Density-matrix bounds for the peroxynitrite ion (OONO⁻) as it twists about N–O2, (6e, 6o)

The model geometry is planar Cs, with these bond lengths in Å: O1–O2 1.35; N–O2 1.33; N–O3 1.21. Angles: O1–O2–N 118°, O3–N–O2 116°. Dihedral: O1–O2–N–O3 0°. From there the two halves turn rigidly about N–O2, until the dihedral O1–O2–N–O3 is θ = 0°, 30°, 60°, 90°, 120°, 150° and 180°. At each point H is the Coulomb Hamiltonian of 6 electrons in the 6 natural orbitals of a singlet CASSCF/def2-SVP solution, with 13 inner orbitals kept full. This finite model is defined by its integrals in double precision, and its lower bounds say nothing about the continuum.

Orbitals at 0° (main atomic weights):
1: σ(N–O); N 2p 40%, O3 2p 25%, O2 2p 23%
2: σ(N–O); N 2p 37%, O3 2p 30%, O2 2p 29%
3: π(N–O3); O3 2p 65%, N 2p 33%
4: π*(N–O); N 2p 53%, O3 2p 33%
5: σ*(N–O); N 2p 25%, N 2s 25%, O3 2p 20%
6: σ*(N–O); N 2p 48%, O2 2p 16%, O3 2p 14%

E(θ) is H's lowest singlet eigenvalue, in millihartree (mEh) from −278.569 hartree. The correlation energy will mean its depth below the restricted Hartree–Fock solution of H that is reached from Φ, the closed-shell determinant of these orbitals with most weight in that state. How do the lower bounds hold up along this path, and do MP2 or coupled cluster fall below them?

Energy bounds are rounded outwards (lower ones down, upper ones up), and MP2, CCSD and CCSD(T) energies towards E. The bounds' gaps, and the percentages that follow, come from the printed numbers.

⟨H⟩ is linear in the one- and two-electron density matrices (the moments), so its minimum under conditions that every state obeys is a lower bound, here certified in interval arithmetic. The minimizing moments are called the optimum. With annihilators a, occupations n = a†a and their total N, ⟨B†B⟩ ≥ 0 for any linear combination B of monomials aa (D), a†a† (Q) or a†a (G). For aaa (T1) or a†aa (T2), the three-electron terms cancel in ⟨B†B + BB†⟩ ≥ 0. The moments are spin-invariant, and obey the sum rules ⟨X(N − 6)⟩ = ⟨XS_z⟩ = 0 for X = 1 or a†a.

Full CI gives the trial state Ψ, which is numerically exact, so the gaps below are the lower bounds' own slack.
θ | natural occupations | weight of Φ | correlation energy | E ≤
0° | 1.97 1.97 1.93 0.07 0.03 0.02 | 0.94 | 115 | −114.961
30° | 1.97 1.97 1.93 0.07 0.03 0.02 | 0.94 | 117 | −109.504
60° | 1.97 1.97 1.92 0.08 0.03 0.02 | 0.93 | 121 | −97.171
90° | 1.97 1.97 1.92 0.08 0.03 0.02 | 0.93 | 123 | −89.283
120° | 1.97 1.97 1.92 0.08 0.03 0.02 | 0.94 | 120 | −94.548
150° | 1.97 1.97 1.93 0.07 0.03 0.02 | 0.94 | 116 | −105.691
180° | 1.97 1.97 1.93 0.07 0.03 0.02 | 0.94 | 114 | −110.884

Lower bounds, with each gap as a share of the correlation energy:
θ | DQ | DQG | DQG+T1 | DQG+T1+T2
0° | −433 (277%) | −120.31 (4.7%) | −116.697 (1.5%) | −115.295 (0.29%)
30° | −434 (277%) | −114.99 (4.7%) | −111.292 (1.5%) | −109.844 (0.29%)
60° | −438 (282%) | −103.03 (4.8%) | −99.089 (1.6%) | −97.527 (0.29%)
90° | −440 (285%) | −95.39 (5.0%) | −91.276 (1.6%) | −89.652 (0.30%)
120° | −434 (283%) | −100.43 (4.9%) | −96.425 (1.6%) | −94.906 (0.30%)
150° | −428 (278%) | −111.19 (4.7%) | −107.420 (1.5%) | −106.033 (0.29%)
180° | −426 (276%) | −116.22 (4.7%) | −112.562 (1.5%) | −111.219 (0.29%)
mean seconds | 0.08 | 0.2 | 0.3 | 1.6

Next is the DQG optimum, uncertified. An eigenvalue is the least value of a condition's mean square over B with coefficients of norm 1 (– if above −10⁻⁵).
θ | DQG gap | largest difference from Ψ's occupations | T1 eigenvalue | T2 eigenvalue | gap closed by T1
0° | 5.349 | 0.0066 | −0.0045 | −0.0065 | 68%
30° | 5.486 | 0.0069 | −0.0046 | −0.0065 | 67%
60° | 5.859 | 0.0079 | −0.0047 | −0.0064 | 67%
90° | 6.107 | 0.0084 | −0.0046 | −0.0065 | 67%
120° | 5.882 | 0.0078 | −0.0046 | −0.0065 | 68%
150° | 5.499 | 0.0068 | −0.0046 | −0.0065 | 69%
180° | 5.336 | 0.0063 | −0.0046 | −0.0065 | 69%

At 0°, Ψ has the leading weights |222000⟩ 0.940, |220200⟩ 0.026, |112011⟩ 0.0076 (digits are occupations of that point's natural orbitals, in order). The DQG optimum violates T2, for example on orbitals 1 [σ(N–O)], 3 [π(N–O3)], 4 [π*(N–O)] and 5 [σ*(N–O)]. Take B₁ = a†₁↓a₃↓a₃↑ and B₂ = a†₅↑a₄↑a₃↑ (braces are anticommutators).
rounded mean of | Ψ | DQG
{B₁†, B₁} = (1−n₁↓)n₃↑n₃↓ + n₁↓(1−n₃↑)(1−n₃↓) = n₁↓ − n₁↓n₃↑ − n₁↓n₃↓ + n₃↑n₃↓ | 0.0358 | 0.0399
{B₂†, B₂} = n₃↑n₄↑(1−n₅↑) + (1−n₃↑)(1−n₄↑)n₅↑ | 0.0012 | 0.0000
{B₁†, B₂} = [n₃↑ + (1−n₃↑)]a†₃↓a†₅↑a₄↑a₁↓ = a†₃↓a†₅↑a₄↑a₁↓ | 0.0044 | 0.0078
In the last column B₂ has a mean square of about zero, which by Cauchy–Schwarz leaves no room for such a cross term. For B = B₁ − 4B₂, ⟨B†B + BB†⟩ = 0.0399 + 16×0.0000 − 8×0.0078 = −0.0225, against 0.0198 in Ψ. Alone, this 2×2 block gives E ≥ −120.15, closing 3.0% of the gap.

That optimum also violates T1, for example on orbitals 1 [σ(N–O)], 3 [π(N–O3)] and 4 [π*(N–O)]. For B = a₄↑a₃↑a₁↑, {B†, B} = n₁↑n₃↑n₄↑ + (1−n₁↑)(1−n₃↑)(1−n₄↑) = 1 − n₁↑ − n₃↑ − n₄↑ + n₁↑n₃↑ + n₁↑n₄↑ + n₃↑n₄↑ has the mean 0.0003 in Ψ, but −0.0010 in that optimum. Alone, this inequality gives E ≥ −120.26, closing 0.9% of the gap.

At 90°, where the DQG gap is largest in mEh, Ψ has the leading weights |222000⟩ 0.933, |220200⟩ 0.032, |121110⟩ 0.0067. The DQG optimum violates T1, for example on orbitals 1 [σ(N–O3)], 2 [σ(N–O2)] and 5, 6 [σ*(N–O)]. Take B₁ = a₅↓a₅↑a₂↑, B₂ = a₆↑a₅↓a₁↑ and B₃ = a₆↓a₆↑a₂↑.
rounded mean of | Ψ | DQG
{B₁†, B₁} = n₂↑n₅↑n₅↓ + (1−n₂↑)(1−n₅↑)(1−n₅↓) = 1 − n₂↑ − n₅↑ − n₅↓ + n₂↑n₅↑ + n₂↑n₅↓ + n₅↑n₅↓ | 0.0077 | 0.0083
{B₂†, B₂} = n₁↑n₅↓n₆↑ + (1−n₁↑)(1−n₅↓)(1−n₆↑) | 0.0079 | 0.0065
{B₃†, B₃} = n₂↑n₆↑n₆↓ + (1−n₂↑)(1−n₆↑)(1−n₆↓) | 0.0060 | 0.0042
{B₁†, B₂} = −[n₅↓ + (1−n₅↓)]a†₂↑a†₅↑a₆↑a₁↑ = −a†₂↑a†₅↑a₆↑a₁↑ | −0.0065 | −0.0072
{B₁†, B₃} = [n₂↑ + (1−n₂↑)]a†₅↑a†₅↓a₆↓a₆↑ = a†₅↑a†₅↓a₆↓a₆↑ | 0.0045 | 0.0053
{B₂†, B₃} = −[n₆↑ + (1−n₆↑)]a†₁↑a†₅↓a₆↓a₂↑ = −a†₁↑a†₅↓a₆↓a₂↑ | −0.0019 | −0.0007
For B = B₁ + B₂ − B₃, the last column gives ⟨B†B + BB†⟩ = 0.0083 + 0.0065 + 0.0042 − 2×0.0072 − 2×0.0053 + 2×0.0007 = −0.0046, against 0.0034 in Ψ. Alone, this 3×3 block gives E ≥ −95.14, closing 4.1% of the gap.

That optimum also violates T2, for example on orbitals 1 [σ(N–O3)], 2 [σ(N–O2)] and 6 [σ*(N–O)]. Take B₁ = a†₁↓a₆↑a₂↑ and B₂ = a†₂↓a₆↑a₂↑.
rounded mean of | Ψ | DQG
{B₁†, B₁} = (1−n₁↓)n₂↑n₆↑ + n₁↓(1−n₂↑)(1−n₆↑) = n₁↓ − n₁↓n₂↑ − n₁↓n₆↑ + n₂↑n₆↑ | 0.0082 | 0.0057
{B₂†, B₂} = n₂↑(1−n₂↓)n₆↑ + (1−n₂↑)n₂↓(1−n₆↑) | 0.0020 | 0.0009
{B₁†, B₂} = −[n₂↑n₆↑ − (1−n₂↑)(1−n₆↑)]a†₂↓a₁↓ = (1 − n₂↑ − n₆↑)a†₂↓a₁↓ | 0.0034 | 0.0040
In the last column the cross term's size exceeds the Cauchy–Schwarz limit √(0.0057×0.0009) = 0.0023. For B = B₁ − 2B₂, ⟨B†B + BB†⟩ = 0.0057 + 4×0.0009 − 4×0.0040 = −0.0067, against 0.0026 in Ψ. Alone, this 2×2 block gives E ≥ −95.28, closing 1.8% of the gap.

At 180°, Ψ has the leading weights |222000⟩ 0.941, |220200⟩ 0.024, |121110⟩ 0.0065. The DQG optimum violates T1, for example on orbitals 1 [σ(N–O3)], 2 [σ(N–O2)] and 5, 6 [σ*(N–O)]. Take B₁ = a₅↓a₅↑a₂↑, B₂ = a₆↑a₅↓a₁↑ and B₃ = a₆↓a₆↑a₂↑.
rounded mean of | Ψ | DQG
{B₁†, B₁} = n₂↑n₅↑n₅↓ + (1−n₂↑)(1−n₅↑)(1−n₅↓) = 1 − n₂↑ − n₅↑ − n₅↓ + n₂↑n₅↑ + n₂↑n₅↓ + n₅↑n₅↓ | 0.0082 | 0.0094
{B₂†, B₂} = n₁↑n₅↓n₆↑ + (1−n₁↑)(1−n₅↓)(1−n₆↑) | 0.0081 | 0.0061
{B₃†, B₃} = n₂↑n₆↑n₆↓ + (1−n₂↑)(1−n₆↑)(1−n₆↓) | 0.0050 | 0.0029
{B₁†, B₂} = −[n₅↓ + (1−n₅↓)]a†₂↑a†₅↑a₆↑a₁↑ = −a†₂↑a†₅↑a₆↑a₁↑ | 0.0069 | 0.0076
{B₁†, B₃} = [n₂↑ + (1−n₂↑)]a†₅↑a†₅↓a₆↓a₆↑ = a†₅↑a†₅↓a₆↓a₆↑ | 0.0047 | 0.0053
{B₂†, B₃} = −[n₆↑ + (1−n₆↑)]a†₁↑a†₅↓a₆↓a₂↑ = −a†₁↑a†₅↓a₆↓a₂↑ | 0.0024 | 0.0008
For B = B₁ − B₂ − B₃, the last column gives ⟨B†B + BB†⟩ = 0.0094 + 0.0061 + 0.0029 − 2×0.0076 − 2×0.0053 + 2×0.0008 = −0.0058, against 0.0029 in Ψ. Alone, this 3×3 block, the better of two tried, gives E ≥ −115.88, closing 6.4% of the gap.

MP2, CCSD (iterated from the CISD amplitudes) and CCSD(T) are floating-point values for the same H, on the restricted Hartree–Fock solution that Φ relaxes to.
θ | HOMO–LUMO gap (hartree) | MP2 | CCSD | CCSD(T)
0° | 0.82 | −94.2 | −113.95 | −114.45
30° | 0.81 | −88.3 | −108.45 | −108.98
60° | 0.80 | −75.4 | −96.04 | −96.60
90° | 0.80 | −67.3 | −88.13 | −88.69
120° | 0.81 | −72.9 | −93.44 | −94.00
150° | 0.82 | −84.4 | −104.62 | −105.19
180° | 0.83 | −89.7 | −109.83 | −110.40
All the values shown lie above the upper bounds, and so above E.

One point's lower bound and another's upper bound enclose E(90°) − E(0°), which the trial energies put at 25.678.
conditions | at least | at most | width over that
DQG | −95.39 − (−114.961) = 19.571 | −89.283 − (−120.31) = 31.027 | 45%
DQG+T1 | −91.276 − (−114.961) = 23.685 | −89.283 − (−116.697) = 27.414 | 15%
DQG+T1+T2 | −89.652 − (−114.961) = 25.309 | −89.283 − (−115.295) = 26.012 | 2.7%
DQG+T1 proves that 0° is the lowest of these points in this orbital space, whereas DQG cannot rule out 30° or 180°.